Building a superpotential for the exponential-cosine screened Coulomb potential, one function at a time

In the continuum in three dimensions, H = −½∇² + V(r) in atomic units, with V(r) = −e^(−0.5r) cos(0.5r)/r. Bound the lowest level E with ℓ = 0 by factorizing H. Errors are relative to the binding energy.

Bounds are rounded outwards (lower ones down, upper ones up). Errors come from the printed numbers, unless stated otherwise.

For ℓ = 0 and any φ(r), let A = d/dr − 1/r + φ. On reduced radial functions H = ½A†A + L, where L = V + ½(φ′ + 2φ/r − φ²), so E ≥ inf L (Barta), as A†A ≥ 0. If the solution of Au = 0 has a finite norm and energy, it gives the upper bound ⟨L⟩. Maximizing inf L is a convex problem. Of 27 candidate terms, each step adds the one that does best and can be rounded and proved in interval arithmetic, with near ties going to the shorter formula. A few of the others, picked by rank, are compared with it, using unrounded and uncertified optima. The tables give each step's bounds, L at a few radii, and the time to round and prove the lower bound. Errors are measured from the middle of the node count's interval.

1. Alone, 1/(5 + r) leaves an error of 46%. Using e^(−0.2r) instead would make it 1.4 times as large, and using 1/√r instead would make it 9.1 times as large. With φ = 5.7/(5 + r), L = 5.7/(r(5 + r)) − cos(0.5r)e^(−0.5r)/r − 19.095/(5 + r)² ≥ −0.1132, tightest at r ≈ 0.93. Here u = r (5 + r)^(−5.7).
2. Adding e^(−r) removes 92% of the error. That gain would be 98% as large with r/(4 + r²), 70% with r e^(−0.25r²) and under 1% with 1/r. With φ = 6.07/(5 + r) − 0.214e^(−r), L = 6.07/(r(5 + r)) − cos(0.5r)e^(−0.5r)/r − 21.45745/(5 + r)² − 0.214e^(−r)/r + 0.107e^(−r) + 1.29898e^(−r)/(5 + r) − 0.022898e^(−2r) ≥ −0.0804, tightest at r ≈ 1.3. Here u = r (5 + r)^(−6.07) exp(−0.214e^(−r)).
3. Adding 1/(1 + r) removes 79% of the error. That gain would be 94% as large with r e^(−2r), 77% with e^(−2r) and 28% with a constant. With φ = 5.76/(5 + r) − 0.316e^(−r) + 0.17/(1 + r), L = 0.17/(r(1 + r)) + 5.76/(r(5 + r)) − cos(0.5r)e^(−0.5r)/r − 0.09945/(1 + r)² − 0.9792/((1 + r)(5 + r)) − 19.4688/(5 + r)² − 0.316e^(−r)/r + 0.158e^(−r) + 0.05372e^(−r)/(1 + r) + 1.82016e^(−r)/(5 + r) − 0.049928e^(−2r) ≥ −0.07826, tightest at r ≈ 1.4 and 4.3.
4. Adding r/(0.25 + r²) removes 43% of the error. That gain would be 51% as large with r e^(−r²). With φ = 5.57/(5 + r) − 0.3764e^(−r) + 0.265/(1 + r) + 0.00746r/(0.25 + r²), φ′ = −5.57/(5 + r)² + 0.3764e^(−r) − 0.265/(1 + r)² − 0.02984(1 + 2r)(2r − 1)/(1 + 4r²)² and L ≥ −0.07801, tightest at r ≈ 0.61, 1.6 and 4.0.

A validated node count gives −0.0776837 < E < −0.0776836.
step | lower | error | upper | error | L(0.2) | L(0.76) | L(1.6) | L(3.1) | L(7) | time
1 | −0.1132 | 46% | −0.07693 | 0.97% | 0.2730 | −0.1091 | −0.0942 | −0.0655 | −0.0607 | 10 ms
2 | −0.0804 | 3.5% | −0.077653 | 0.039% | −0.0579 | −0.0770 | −0.0800 | −0.0778 | −0.0725 | 40 ms
3 | −0.07826 | 0.74% | −0.077650 | 0.043% | −0.07525 | −0.07767 | −0.07821 | −0.07766 | −0.07106 | 90 ms
4 | −0.07801 | 0.42% | −0.077644 | 0.051% | −0.07741 | −0.07795 | −0.07800 | −0.07776 | −0.07014 | 0.1 s

Refitting without one term multiplies the final unrounded error by 32 (1/(5 + r)), 7.0 (e^(−r)), 3.3 (1/(1 + r)) and 1.8 (r/(0.25 + r²)). At step 4 the dual optimum (uncertified), the lowest-energy distribution that these terms can't rule out, puts probabilities 0.013, 0.230, 0.460 and 0.297 at r ≈ 0.153, 0.616, 1.55 and 4.04. Its ⟨r⟩ ≈ 2.06 and ⟨V⟩ ≈ −0.433 compare with the true 1.92 and −0.444.